Replacing the long-range repulsion in a 12-dot piece of the triangular lattice by a short-range lower bound

The dots, with one orbital each, lie on a triangular grid:

 1   2
   3   4   5   6
         7   8
   9  10  11  12

The 19 nearest-neighbour bonds are 1–2–3–4–5–6, 7–8, 9–10–11–12, 1–3, 2–4, 4–7, 5–7, 5–8, 6–8, 7–10, 7–11, 8–11 and 8–12. The Hamiltonian is H = −t Σ hᵢⱼ + U Σ nᵢ↑nᵢ↓ + Σ Vᵢⱼnᵢnⱼ, where hᵢⱼ = Σσ (c†ᵢσ cⱼσ + h.c.) hops along a bond. Here t = 1 and U = 4, so energies are in units of t. The last sum has each pair of dots once. At r spacings apart, Vᵢⱼ is 1/r rounded to 0.01.

E₀ is the lowest energy of this finite extended Hubbard model with four electrons. How much of the repulsion can a short-range model keep, while staying below it as an operator?

Bounds are rounded outwards (lower ones down, upper ones up), and the uniform repulsion W is rounded down. Errors come from the printed numbers.

Up to one-body terms the repulsion is ½Σᵢⱼ Vᵢⱼnᵢnⱼ, with Vᵢᵢ = U. Some of its rows are:
dot 1: 4.00, 1.00, 1.00, 0.58, 0.38, 0.28, 0.38, 0.29, 0.38, 0.33, 0.28, 0.23
dot 2: 1.00, 4.00, 1.00, 1.00, 0.58, 0.38, 0.50, 0.38, 0.38, 0.38, 0.33, 0.28
dot 3: 1.00, 1.00, 4.00, 1.00, 0.50, 0.33, 0.58, 0.38, 0.58, 0.50, 0.38, 0.29
dot 4: 0.58, 1.00, 1.00, 4.00, 1.00, 0.50, 1.00, 0.58, 0.50, 0.58, 0.50, 0.38
dot 5: 0.38, 0.58, 0.50, 1.00, 4.00, 1.00, 1.00, 1.00, 0.38, 0.50, 0.58, 0.50
dot 6: 0.28, 0.38, 0.33, 0.50, 1.00, 4.00, 0.58, 1.00, 0.29, 0.38, 0.50, 0.58

Put xᵢ = nᵢ − ρᵢ, with ρ = (0.45, 0.54, 0.53, 0.4, 0.28, 0.15, 0.36, 0.44, 0.04, 0.2, 0.39, 0.22) rounded from the density of H's numerical ground state, so that Σxᵢ = 0; all eigenvalues below are on such neutral vectors. If V − W is positive semidefinite on them, dropping ½x·(V − W)x can only lower the energy. This is Onsager's argument, and it leaves the repulsion W and a one-body potential. The simpler model's ground state, tried in the full H, also gives an upper bound. A uniform on-site W can be as large as V's least eigenvalue, 2.609, whose charge pattern is (0.20, −0.23, −0.21, 0.54, −0.16, −0.08, −0.50, 0.44, −0.08, 0.26, −0.01, −0.16). With W = 2.6, the dropped term's mean in H's numerical ground state is spread over V's eigenvectors as follows.

eigenvalue v | ⟨x²⟩ along it | ½(v − 2.6)⟨x²⟩
2.609 | 0.3626 | 0.002
2.688 | 0.2833 | 0.012
2.742 | 0.3106 | 0.022
2.829 | 0.3351 | 0.038
2.949 | 0.2797 | 0.049
3.000 | 0.4009 | 0.080
3.188 | 0.2606 | 0.077
3.602 | 0.1579 | 0.079
3.905 | 0.2280 | 0.149
4.463 | 0.1415 | 0.132
5.415 | 0.0685 | 0.096

A small semidefinite program then chooses, for each of three ranges, a W that is positive semidefinite on neutral vectors and makes that mean nearly least, and V − W ⪰ 0 is checked exactly after rounding. The longest-ranged W is not shown. The table has each entry where some W isn't 0.

dot or pair | V | W on-site | W up to one bond
1 | 4.00 | 2.72 | 3.63
2 | 4.00 | 2.95 | 3.36
3 | 4.00 | 2.91 | 3.29
4 | 4.00 | 2.25 | 2.99
5 | 4.00 | 2.76 | 3.18
6 | 4.00 | 2.76 | 3.33
7 | 4.00 | 2.56 | 3.18
8 | 4.00 | 2.65 | 3.31
9 | 4.00 | 2.51 | 3.15
10 | 4.00 | 2.57 | 3.31
11 | 4.00 | 2.77 | 3.36
12 | 4.00 | 2.81 | 3.33
1–2 | 1.00 | 0 | 0.56
1–3 | 1.00 | 0 | 0.53
2–3 | 1.00 | 0 | 0.40
2–4 | 1.00 | 0 | 0.22
3–4 | 1.00 | 0 | 0.24
4–5 | 1.00 | 0 | 0.24
4–7 | 1.00 | 0 | 0.30
5–6 | 1.00 | 0 | 0.40
5–7 | 1.00 | 0 | 0.30
5–8 | 1.00 | 0 | 0.34
6–8 | 1.00 | 0 | 0.44
7–8 | 1.00 | 0 | 0.32
7–10 | 1.00 | 0 | 0.34
7–11 | 1.00 | 0 | 0.34
8–11 | 1.00 | 0 | 0.37
8–12 | 1.00 | 0 | 0.42
9–10 | 1.00 | 0 | 0.47
10–11 | 1.00 | 0 | 0.42
11–12 | 1.00 | 0 | 0.45

Each interacting model's energy is certified by Cholesky factorization in every spin sector, in about 2.0 s. The best determinant found gives −7.591, which is 0.344 above the last row's upper bound. Errors are measured from that bound, as shares of this correlation energy.

W | largest eigenvalue of V − W | dropped term's mean in H's state | Σ⟨nᵢ↑nᵢ↓⟩ in the simpler model | E₀ ≥ | E₀ ≤ | lower bound's error
none (Hartree) | 5.42 | 4.414 | 0.55 | −13.207 | −4.526 | 1533%
uniform on-site | 2.82 | 0.736 | 0.22 | −8.714 | −7.874 | 226%
on-site | 2.65 | 0.590 | 0.21 | −8.573 | −7.861 | 185%
up to one bond | 1.06 | 0.159 | 0.22 | −8.099 | −7.930 | 48%
up to two bonds | 0.59 | 0.059 | 0.22 | −7.996 | −7.934 | 18%
all of V | 0.00 | 0.000 | 0.22 | −7.936 | −7.935 | –

Cutting V off in the fluctuations x, while keeping the one-body potential, isn't safe. Taking U alone or U and the bonds' Vᵢⱼ as W leaves least eigenvalues of −1.39 and −1.44 in V − W, and gives energies of about −6.717 and −7.783, both above E₀.